Ising model on the square lattice, with J₁, J₃, J₄, J₅, J₆ and h

The infinite square lattice consists of the integer points (x, y), with metric R² = x² + y². Each site has a spin σ = ±1, and H = Σ J σᵢσⱼ − Σ h σᵢ, counting each pair once, with couplings labelled by symmetry class.

class | R² | example | pairs per site
1 | 1 | (0,0) to (1,0) | 2
3 | 4 | (0,0) to (2,0) | 2
4 | 5 | (0,0) to (2,1) | 4
5 | 8 | (0,0) to (2,2) | 2
6 | 9 | (0,0) to (3,0) | 2

Bound the ground-state energy per site, E₀, for (J₁, J₃, J₄, J₅, J₆, h) = (3, 1, −1, 1, 1, 16), (−10, 3, 2, −1, 2, 9), (8, −1, −1, 1, −1, 2), (5, 3, 3, 1, 3, 63) and (20, −5, −3, 2, −2, 39).

With spatial averages M = ⟨σ⟩ and C = ⟨σᵢσⱼ⟩, the energy per site is E = 2J₁C₁ + 2J₃C₃ + 4J₄C₄ + 2J₅C₅ + 2J₆C₆ − hM. An inequality that holds in every state of a small cluster can be averaged over all the cluster's symmetry images. That makes it a linear constraint on these moments in any configuration, periodic or not. Below, a, b, c, … are the values on a cluster's sites, in order, and brackets give the classes of their pairs. Each step adds a constraint that the last optimum violates, and minimizes E again. The steps were picked from a wider search, with the final certificate known.

For (3, 1, −1, 1, 1, 16), E = −16M + 6C₁ + 2C₃ − 4C₄ + 2C₅ + 2C₆. Term by term, E ≥ −32 at the moments (M, C₁, C₃, C₄, C₅, C₆) = (1, −1, −1, 1, −1, −1).
On the pair a (0,0), b (1,0) [in class 1], L₁ = ⟨(1−a)(1−b)⟩ = 1 − 2M + C₁ ≥ 0. It was −2 at the last optimum; now linear programming gives E ≥ −20 at (1, 1, −1, 1, −1, −1).
On (0,0), (3,0) [in class 6], L₂ = ⟨(1−a)(1−b)⟩ = 1 − 2M + C₆ ≥ 0. It was −2; now E ≥ −16 at (1, 1, −1, 1, −1, 1).
On (0,0), (2,2) [in class 5], L₃ = ⟨(1−a)(1−b)⟩ = 1 − 2M + C₅ ≥ 0. It was −2, but (0, −1, −1, 1, −1, −1) still reaches −16.
On the triangle a (0,0), b (2,0), c (1,2) [ab in class 3; ac, bc in 4], ⟨(a+b−c)²⟩ = 3 + 2C₃ − 4C₄ ≥ 1, as the sum is odd, so L₄ = 1 + C₃ − 2C₄ ≥ 0. It was −2; now E ≥ −12 at (0, −1, −1, 0, −1, −1).
On (0,0), (1,0), (3,0) [ab in 1; bc in 3; ac in 6], (a+b+c)² ≥ 1 gives L₅ = 1 + C₁ + C₃ + C₆ ≥ 0. It was −2, but (0, −1, 1, 1, −1, −1) still reaches −12.
On (0,0), (2,0), (0,1) [ac in 1; ab in 3; bc in 4], (a−b+c)² ≥ 1 gives L₆ = 1 + C₁ − C₃ − C₄ ≥ 0. It was −2; now E ≥ −11 at (1/4, −1/2, 0, 1/2, −1/2, −1/2).
On a (−1,−1), b (0,0), c (1,0), d (0,1) [bc, bd in 1; ab, cd in a further class 2, with R² = 2; ac, ad in 4], ⟨(b+c+d−a−1)²⟩ = 5 − 4M + 4C₁ − 4C₄ ≥ 1, so L₇ = 1 − M + C₁ − C₄ ≥ 0. It was −1/4; now E ≥ −32/3 at (1/3, −1/3, −1/3, 1/3, −1/3, −1/3).
On the square a (0,0), b (2,0), c (0,2), d (2,2) [ab, ac, bd, cd in 3; ad, bc in 5], ⟨(a+b+c+d−1)²⟩ = 5 − 8M + 8C₃ + 4C₅ ≥ 1, so L₈ = 1 − 2M + 2C₃ + C₅ ≥ 0. It was −2/3; now E ≥ −10 at (1/2, 0, 0, 1/2, 0, 0).
The certificate is E + 10 = 2L₁ + 2L₂ + L₃ + 4L₇ + L₈, in which no term is negative. From above, a search of periodic cells suggests σ = −1 only at (0,0), (2,1), (1,2), (3,3), with periods (4,0), (0,4) (16-site 4×4 cell). Per cell 16 of 32, 16 of 32, 16 of 64, 16 of 32 and 16 of 32 pairs are antiparallel, which matches the optimum, so E₀ = −10.
Relative to the ordering energy (a uniformly random configuration’s energy minus this one’s), 10, the gap went 220%, 100%, 60%, 60%, 20%, 20%, 10%, 6.7%, 0, and dropping one constraint reopens it to 40% (L₁), 20% (L₂), 20% (L₃), 10% (L₇) or 6.7% (L₈). For general couplings the multipliers are h − 2J₁ − 4J₅ − 4J₆ on L₁, 2J₆ on L₂, (4J₅ + h − 4J₁ − 4J₃ − 4J₄ − 4J₆)/4 on L₃, (h − 4J₁ − 4J₄ − 4J₅ − 4J₆)/2 on L₄, 4J₁ + 4J₅ + 4J₆ − h on L₇ and (4J₁ + 4J₃ + 4J₄ + 4J₅ + 4J₆ − h)/4 on L₈. Varying h alone, the proof holds for 16 ≤ h ≤ 20. Above 20 the structure is beaten by σ = +1 everywhere, with moments (1, 1, 1, 1, 1, 1).

For (−10, 3, 2, −1, 2, 9), E = −9M − 20C₁ + 6C₃ + 8C₄ − 2C₅ + 4C₆. With L₁ to L₈, E ≥ −40 at (0, 1, −1, −1, 1, −1).
On (0,0), (1,0), (2,0) [ab, bc in 1; ac in 3], (a−b+c)² ≥ 1 gives L₉ = 1 − 2C₁ + C₃ ≥ 0. It was −2; now E ≥ −29 at (1, 1, 1, −1, 1, 1).
On (0,0), (2,1) [in class 4], L₁₀ = ⟨(1−a)(1−b)⟩ = 1 − 2M + C₄ ≥ 0. It was −2; now E ≥ −28 at (0, 1, 1, −1, 1, −1).
On the sites of L₆, (b+c−a)² ≥ 1 gives L₁₁ = 1 − C₁ − C₃ + C₄ ≥ 0. It was −2; now E ≥ −68/3 at (0, 1/3, −1/3, −1, 1, −1).
On (0,0), (1,0), (2,2) [ab in 1; bc in 4; ac in 5], (b+c−a)² ≥ 1 gives L₁₂ = 1 − C₁ + C₄ − C₅ ≥ 0. It was −4/3; now E ≥ −20 at (0, 1/3, −1/3, −1, −1/3, −1).
On the sites of L₄, (a+b+c)² ≥ 1 gives L₁₃ = 1 + C₃ + 2C₄ ≥ 0. It was −4/3; now E ≥ −73/4 at (1/4, 1/2, 0, −1/2, 0, −1/2).
On a (0,0), b (1,0), c (0,1), d (2,1), e (2,2) [ab, ac, de in 1; bc, bd in 2; cd in 3; ad, be, ce in 4; ae in 5], ⟨(b+c+e−a−d)²⟩ = 5 − 6C₁ − 2C₃ + 6C₄ − 2C₅ ≥ 1, so L₁₄ = 2 − 3C₁ − C₃ + 3C₄ − C₅ ≥ 0. It was −1; now E ≥ −49/3 at (1/3, 1/3, −1/3, −1/3, 1/3, −1/3).
On a (0,−1), b (1,−1), c (−1,0), d (0,0), e (1,0), f (2,0), g (0,1), k (1,1) [ab, ad, be, cd, de, dg, ef, ek, gk in 1; ac, ae, bd, bf, cg, dk, eg, fk in 2; ag, bk, ce, df in 3; af, ak, bc, bg, ck, fg in 4; cf in 6], ⟨(a+b+c−d−e+f+g+k−1)²⟩ = 9 − 8M − 6C₁ + 12C₄ + 2C₆ ≥ 1, so L₁₅ = 4 − 4M − 3C₁ + 6C₄ + C₆ ≥ 0. It was −2/3; now E ≥ −16 at (0, 1/3, −1/3, −1/3, 1/3, −1).
The certificate is E + 16 = (13/4)L₂ + (1/8)L₅ + 7L₉ + (7/8)L₁₂ + (9/8)L₁₄ + (5/8)L₁₅. Take σ = −1 only where x − y ≡ 0, 1, 2 mod 6 (6-site cell). Per cell 4 of 12, 8 of 12, 16 of 24, 4 of 12 and 12 of 12 pairs are antiparallel, which matches the optimum, so E₀ = −16.
Relative to the ordering energy, 16, the gap went 150%, 81%, 75%, 42%, 25%, 14%, 2.1%, 0, and dropping one constraint reopens it to 31% (L₂), 65% (L₉), 2.3% (L₁₂), 5.0% (L₁₄) or 2.1% (L₁₅). Dropping just L₅ costs nothing. The simpler choice of σ = −1 only where x − y ≡ 0, 1 mod 5 (5-site cell) has moments (1/5, 1/5, −3/5, −1/5, 3/5, −3/5), so the certificate's nonzero terms are L₁₄ = 4/5 and L₁₅ = 4/5, and it lies (9/8)·(4/5) + (5/8)·(4/5) = 7/5 above the lower bound.

For (8, −1, −1, 1, −1, 2), E = −2M + 16C₁ − 2C₃ − 4C₄ + 2C₅ − 2C₆. With L₁ to L₁₅, E ≥ −20 at (0, −1, 0, 0, −1, 1).
On the sites of L₉, (a+b+c)² ≥ 1 gives L₁₆ = 1 + 2C₁ + C₃ ≥ 0. It was −1; now E ≥ −18 at (0, −1, 1, −1, −1, 1).
On the sites of L₅, (a+b−c)² ≥ 1 gives L₁₇ = 1 + C₁ − C₃ − C₆ ≥ 0. It was −2; now E ≥ −14 at (0, −1, 1, −1, −1, −1).
On the sites of L₁₂, (a+b+c)² ≥ 1 gives L₁₈ = 1 + C₁ + C₄ + C₅ ≥ 0. It was −2; now E ≥ −13 at (0, −1/2, 0, 1/2, −1, 1/2).
On (0,0), (3,0), (1,2) [ac in 4; bc in 5; ab in 6], (b+c−a)² ≥ 1 gives L₁₉ = 1 − C₄ + C₅ − C₆ ≥ 0. It was −1; now E ≥ −64/5 at (1/5, −3/5, 1/5, 1/5, −3/5, 1/5).
On a (0,−2), b (−1,0), c (0,0), d (1,0), e (2,0), f (0,1) [bc, cd, cf, de in 1; bf, df in 2; ac, bd, ce in 3; ab, ad, ef in 4; ae in 5; af, be in 6], ⟨(a−b−c+d+2e−f)²⟩ = 9 + 6C₁ − 8C₃ − 4C₄ + 4C₅ − 6C₆ ≥ 1, so L₂₀ = 4 + 3C₁ − 4C₃ − 2C₄ + 2C₅ − 3C₆ ≥ 0. It was −4/5; now E ≥ −37/3 at (1/6, −2/3, 1/3, 0, −1/3, 0).
On (0,0), (1,1), (2,2) [ab, bc in 2; ac in 5], (a−b+c)² ≥ 1 gives 1 + C₅ − 2C₂ ≥ 0. On the square a (0,0), b (1,0), c (0,1), d (1,1) [ab, ac, bd, cd in 1; ad, bc in 2], ⟨(a+b+c+d−1)²⟩ = 5 − 8M + 8C₁ + 4C₂ ≥ 1, so 1 − 2M + 2C₁ + C₂ ≥ 0. Adding these two with weights 1 and 2 cancels C₂ and leaves L₂₁ = 3 − 4M + 4C₁ + C₅ ≥ 0. It was −2/3; now E ≥ −12 at (0, −2/3, 1/3, 0, −1/3, 0).
The certificate is E + 12 = (7/2)L₆ + 4L₁₆ + (1/2)L₁₇ + (1/2)L₁₈ + (1/2)L₂₀ + (1/2)L₂₁. Take σ = −1 only where 3x + 2y ≡ 0, 1, 2 mod 6 (6-site cell). Per cell 10 of 12, 4 of 12, 12 of 24, 8 of 12 and 6 of 12 pairs are antiparallel, which matches the optimum, so E₀ = −12.
Relative to the ordering energy, 12, the gap went 67%, 50%, 17%, 8.3%, 6.7%, 2.8%, 0, and dropping one constraint reopens it to 33% (L₆), 44% (L₁₆), 5.6% (L₁₇), 8.3% (L₁₈), 3.3% (L₂₀) or 2.8% (L₂₁). For general couplings the multipliers are (8J₁ − 16J₃ − 8J₅ + 24J₆ − 3h)/12 on L₆, (2J₁ + 4J₃ − 4J₄ − 2J₆ − h)/4 on L₁₆, (J₁ − 2J₃ + 6J₄ − 4J₅ − J₆)/2 on L₁₇, (4J₁ − 8J₃ + 24J₄ + 8J₅ + 12J₆ − 3h)/12 on L₁₈, (2J₃ + 4J₅ − J₁ − 6J₄ − 3J₆)/6 on L₂₀ and h/4 on L₂₁. Varying J₃ alone, the proof holds for −5/2 ≤ J₃ ≤ −1/2. Below −5/2 the structure is beaten by σ = −1 only where x + y ≡ 0 mod 2 (2-site √2×√2 cell), with moments (0, −1, 1, −1, 1, −1).

For (5, 3, 3, 1, 3, 63), E = −63M + 10C₁ + 6C₃ + 12C₄ + 2C₅ + 6C₆. With L₁ to L₂₁, E ≥ −98/3 at (2/3, 1/3, −1/3, 1/3, 1, 1/3).
On (0,0), (2,0) [in class 3], L₂₂ = ⟨(1−a)(1−b)⟩ = 1 − 2M + C₃ ≥ 0. It was −2/3; now E ≥ −95/3 at (1/3, −1/3, −1/3, −1/3, 1/3, −1/3).
On a (−1,0), b (0,0), c (1,0), d (0,2) [ab, bc in 1; ac, bd in 3; ad, cd in 4], ⟨(a+b+c+d−1)²⟩ = 5 − 8M + 4C₁ + 4C₃ + 4C₄ ≥ 1, so L₂₃ = 1 − 2M + C₁ + C₃ + C₄ ≥ 0. It was −2/3; now E ≥ −63/2 at (1/2, 0, 0, 0, 0, 0).
On a (−1,0), b (0,0), c (1,0), d (2,0), e (0,2), f (1,2) [ab, bc, cd, ef in 1; ac, bd, be, cf in 3; ae, bf, ce, df in 4; af, de in 5; ad in 6], ⟨(a+b+c+d+e+f−3)²⟩ = 15 − 36M + 8C₁ + 8C₃ + 8C₄ + 4C₅ + 2C₆ ≥ 1, so L₂₄ = 7 − 18M + 4C₁ + 4C₃ + 4C₄ + 2C₅ + C₆ ≥ 0. It was −2; now E ≥ −30 at (2/3, 1/3, 1/3, 1/3, 1/3, 1/3).
On a (0,0), b (1,0), c (2,0), d (0,1), e (1,1), f (2,1), g (0,2), k (1,2), l (2,2), add these lines, whose means follow the arrows:
  2e − 5(b + d + f + k) − 7(a + c + g + l) → −46M
  ab + ad + bc + cf + dg + fl + gk + kl → 8C₁
  2(ac + ag + cl + gl) + bk + df → 10C₃
  af + ak + bg + bl + cd + ck + dl + fg → 8C₄
  2(al + cg) → 4C₅
  bd + bf + dk + fk − (ae + ce + eg + el) → 0, in class 2
Over 2⁹ states the least sum is −20, so L₂₅ = 10 − 23M + 4C₁ + 5C₃ + 4C₄ + 2C₅ ≥ 0. It was −1/3; now E ≥ −149/5 at (3/5, 1/5, 1/5, 1/5, 3/5, 1/5).
The certificate is E + 149/5 = 6L₁ + (28/5)L₂ + 8L₁₀ + (7/5)L₂₂ + (2/5)L₂₄ + (3/5)L₂₅. Take σ = −1 only where x − y ≡ 0 mod 5 (5-site cell). Per cell 4 of 10, 4 of 10, 8 of 20, 2 of 10 and 4 of 10 pairs are antiparallel, which matches the optimum, so E₀ = −149/5.
Relative to the ordering energy, 149/5, the gap went 9.6%, 6.3%, 5.7%, 0.67%, 0, and dropping one constraint reopens it to 7.0% (L₁), 31% (L₂), 7.4% (L₁₀), 0.67% (L₂₂), 0.67% (L₂₄) or 0.67% (L₂₅). As C₁ = 1/5 + L₁ − (2/5)L₂ + (2/5)L₂₂ + (2/5)L₂₄ − (2/5)L₂₅, any configuration within ε of E₀ has 1/5 − (2/3)ε ≤ C₁ ≤ 1/5 + ε.

For (20, −5, −3, 2, −2, 39), E = −39M + 40C₁ − 10C₃ − 12C₄ + 4C₅ − 4C₆. With L₁ to L₂₅, E ≥ −399/11 at (3/11, −5/11, 3/11, 3/11, −1/11, 3/11).
On a (0,−1), b (2,−1), c (0,0), d (1,0), e (2,0), f (0,1), g (1,1), k (2,1), l (0,2), m (2,2), add:
  −5(c + e + f + k) − 10(d + g) → −40M
  10dg + 5(cd + de + fg + gk) + 4(cf + ek) + ac + be + fl + km → 42C₁
  −(af + bk + cl + em) − 2(ce + fk) → −8C₃
  −(ae + ag + bc + bg + dl + dm + fm + kl) − 2(ck + ef) → −12C₄
  ak + bf + cm + el → 4C₅
  −(al + bm) → −2C₆
  2(cg + df + dk + eg) − 2(ad + bd + gl + gm) → 0, in class 2
Over 2¹⁰ states the least sum is −32, so L₂₆ = 16 − 20M + 21C₁ − 4C₃ − 6C₄ + 2C₅ − C₆ ≥ 0. It was −24/11; now E ≥ −33 at (3/7, −1/7, 3/7, 3/7, 1/7, 3/7).
On the sites of L₂₆, add:
  −(c + e + f + k) − 2(d + g) → −8M
  2dg + ac + be + cd + de + fg + fl + gk + km → 10C₁
  −(af + bk + cl + em) → −4C₃
  −(ag + bg + dl + dm) → −4C₄
  −(al + bm) → −2C₆
Over 2¹⁰ states the least sum is −8, so L₂₇ = 4 − 4M + 5C₁ − 2C₃ − 2C₄ − C₆ ≥ 0. It was −4/7; now E ≥ −97/3 at (1/3, −1/3, 1, −1/3, −1/3, −1/3).
The certificate is E + 97/3 = (2/3)L₁ + (7/6)L₃ + (5/6)L₂₁ + L₂₆ + 3L₂₇. Take σ = −1 only where 3x + 2y ≡ 0, 1 mod 6 (6-site cell). Per cell 8 of 12, 4 of 12, 12 of 24, 8 of 12 and 4 of 12 pairs are antiparallel, and the moments are (1/3, −1/3, 1/3, 0, −1/3, 1/3), so E₀ = −97/3.
Relative to the ordering energy, 97/3, the gap went 12%, 2.1%, 0, and dropping one constraint reopens it to 0.19% (L₁), 0.52% (L₃), 4.1% (L₂₆) or 2.1% (L₂₇). Dropping just L₂₁ costs nothing. The simpler choice of σ = −1 only where x + y ≡ 0 mod 2 (2-site √2×√2 cell) has moments (0, −1, 1, −1, 1, −1), so the certificate's nonzero term is L₃ = 2, and it lies (7/6)·2 = 7/3 above the lower bound.

The searches whose results were kept took 2 s.